Ground-state bootstrap of three planar rotors with antiferromagnetic coupling

The angles φⱼ have period 2π, and nⱼ = −i ∂/∂φⱼ has no cut-off. H = n₁² + 0.5n₂² + n₃² + V, with
  V = −4 cos 2φ₁ + 6 cos(φ₁ − φ₃) + 6 cos(φ₁ − φ₂) − 6 cos 2φ₂.
Bound the ground energy E₀ on both sides.

Bounds are rounded outwards (lower ones down, upper ones up). Gaps and growth factors come from the printed numbers.

The ground state is invariant under (φ₁, φ₂, φ₃) → (−φ₁, −φ₂, −φ₃) and (φ₁, φ₂, φ₃) → (φ₁ + π, φ₂ + π, φ₃ + π). For an angle θ, write i[H, θ] = 2κm with [θ, m] = i, and V′ = i[m, V]. The stationarity of m sin tθ is the recursion 2κt⟨m cos tθ m⟩ = ⟨V′ sin tθ⟩ − ½κt³⟨cos tθ⟩. For instance, at t = 1:
  θ = 2φ₁: κ = 4, m = 0.5n₁, V′ = 4 sin 2φ₁ − 3 sin(φ₁ − φ₃) − 3 sin(φ₁ − φ₂)
    ⟨m cos θ m⟩ = (4 − 4⟨cos 2φ₁⟩ − 3⟨cos(φ₁ + φ₂)⟩ − 3⟨cos(φ₁ + φ₃)⟩ − 4⟨cos 4φ₁⟩ + 3⟨cos(3φ₁ − φ₃)⟩ + 3⟨cos(3φ₁ − φ₂)⟩)/16
  θ = φ₁ − φ₃: κ = 2, m = 0.5n₁ − 0.5n₃, V′ = 4 sin 2φ₁ − 6 sin(φ₁ − φ₃) − 3 sin(φ₁ − φ₂)
    ⟨m cos θ m⟩ = −0.75 + 0.5⟨cos(φ₁ + φ₃)⟩ − 0.25⟨cos(φ₁ − φ₃)⟩ − 0.375⟨cos(φ₂ − φ₃)⟩ − 0.5⟨cos(3φ₁ − φ₃)⟩ + 0.75⟨cos(2φ₁ − 2φ₃)⟩ + 0.375⟨cos(2φ₁ − φ₂ − φ₃)⟩
  θ = φ₁ − φ₂: κ = 1.5, m = (2n₁ − n₂)/3, V′ = (16 sin 2φ₁ − 12 sin(φ₁ − φ₃) − 18 sin(φ₁ − φ₂) − 12 sin 2φ₂)/3
    ⟨m cos θ m⟩ = (−36 + 56⟨cos(φ₁ + φ₂)⟩ − 9⟨cos(φ₁ − φ₂)⟩ − 24⟨cos(φ₂ − φ₃)⟩ − 32⟨cos(3φ₁ − φ₂)⟩ + 24⟨cos(2φ₁ − φ₂ − φ₃)⟩ + 36⟨cos(2φ₁ − 2φ₂)⟩ − 24⟨cos(φ₁ − 3φ₂)⟩)/36

For a real periodic F, H is the local energy ε = (H exp F)/exp F plus a positive form in the operators ∂ⱼ − ∂ⱼF. Take
  F = 0.5 cos 2φ₁ − 0.8 cos(φ₁ − φ₃) − 0.5 cos(φ₁ − φ₂) + 1.1 cos 2φ₂
  ∂₁F = −sin 2φ₁ + 0.8 sin(φ₁ − φ₃) + 0.5 sin(φ₁ − φ₂)
  ∂₂F = −0.5 sin(φ₁ − φ₂) − 2.2 sin 2φ₂
  ∂₃F = −0.8 sin(φ₁ − φ₃)
  ε = −2.5375 − 2 cos 2φ₁ + 1.05 cos(φ₁ + φ₂) + 0.8 cos(φ₁ + φ₃) + 4.4 cos(φ₁ − φ₃) + 5.25 cos(φ₁ − φ₂) − 3.8 cos 2φ₂ − 0.4 cos(φ₂ − φ₃) + 0.5 cos 4φ₁ − 0.8 cos(3φ₁ − φ₃) − 0.5 cos(3φ₁ − φ₂) + 0.64 cos(2φ₁ − 2φ₃) + 0.4 cos(2φ₁ − φ₂ − φ₃) + 0.1875 cos(2φ₁ − 2φ₂) − 0.55 cos(φ₁ − 3φ₂) + 1.21 cos 4φ₂
A sum of squares proves ε ≥ −15.9, so E₀ ≥ −15.9.

At level L, an operator O combines products of up to L of V's exponentials, and of up to L − 1 with one nⱼ. Every state has ⟨O†O⟩ ≥ 0, and the ground state is stationary and has ⟨O†[H, O]⟩ ≥ 0 too. The least and greatest ⟨H⟩ that they allow bound E₀, by exactly checked semidefinite duals. The gap is from the lower bound to the best trial energy, relative to the zero-point energy, E₀ − min V ≈ 7.61.

L | operators | lower, from ⟨O†O⟩ alone | lower | upper | gap | seconds
1 | 12 | −14.89 | −14.83 | none | 0.057 | 0.1
2 | 64 | −14.409 | −14.3980 | −3.97 | 7.1×10⁻⁴ | 8

Trial states give E₀ ≤ −14.22 (a product state) and E₀ ≤ −14.3926 (all |nⱼ| ≤ 13). With constraints left out at level 2:

restriction | lower | distance from the best trial energy grows by
no exponential multiplies an nⱼ | −14.460 | ×12
only multiples of one term's angle | −14.4018 | ×1.7
no product of two exponentials | −14.425 | ×6.0
no new operator uses φ₁ − φ₃ | −14.52 | ×24
no new operator uses φ₁ − φ₂ | −14.407 | ×2.7

The constraints bound other means too. The last two columns are uncertified.

mean of | certified at level 2, with ⟨H⟩ ≤ the trial energy | an optimum of ⟨O†O⟩ ≥ 0 at level 1 | product state
cos(φ₁ − φ₂) | [−0.8883, −0.8868] | −0.89 | −0.88
cos(φ₁ − φ₃) | [−0.8165, −0.8131] | −0.82 | −0.79
cos 2φ₁ | [0.7154, 0.7172] | 0.72 | 0.74
cos 2φ₂ | [0.8127, 0.8144] | 0.81 | 0.82
n₁² | [1.6057, 1.6140] | 1.41 | 1.65
n₁n₂ | [−0.2404, −0.2320] | −0.23 | 0 within 10⁻⁴
n₃² | [0.723, 0.744] | 0.61 | 0.77

The harmonic approximation min V + ½Σω, with min V ≈ −22 and ω ≈ 2.95, 5.30, 7.82, gives −13.965, which is provably too high.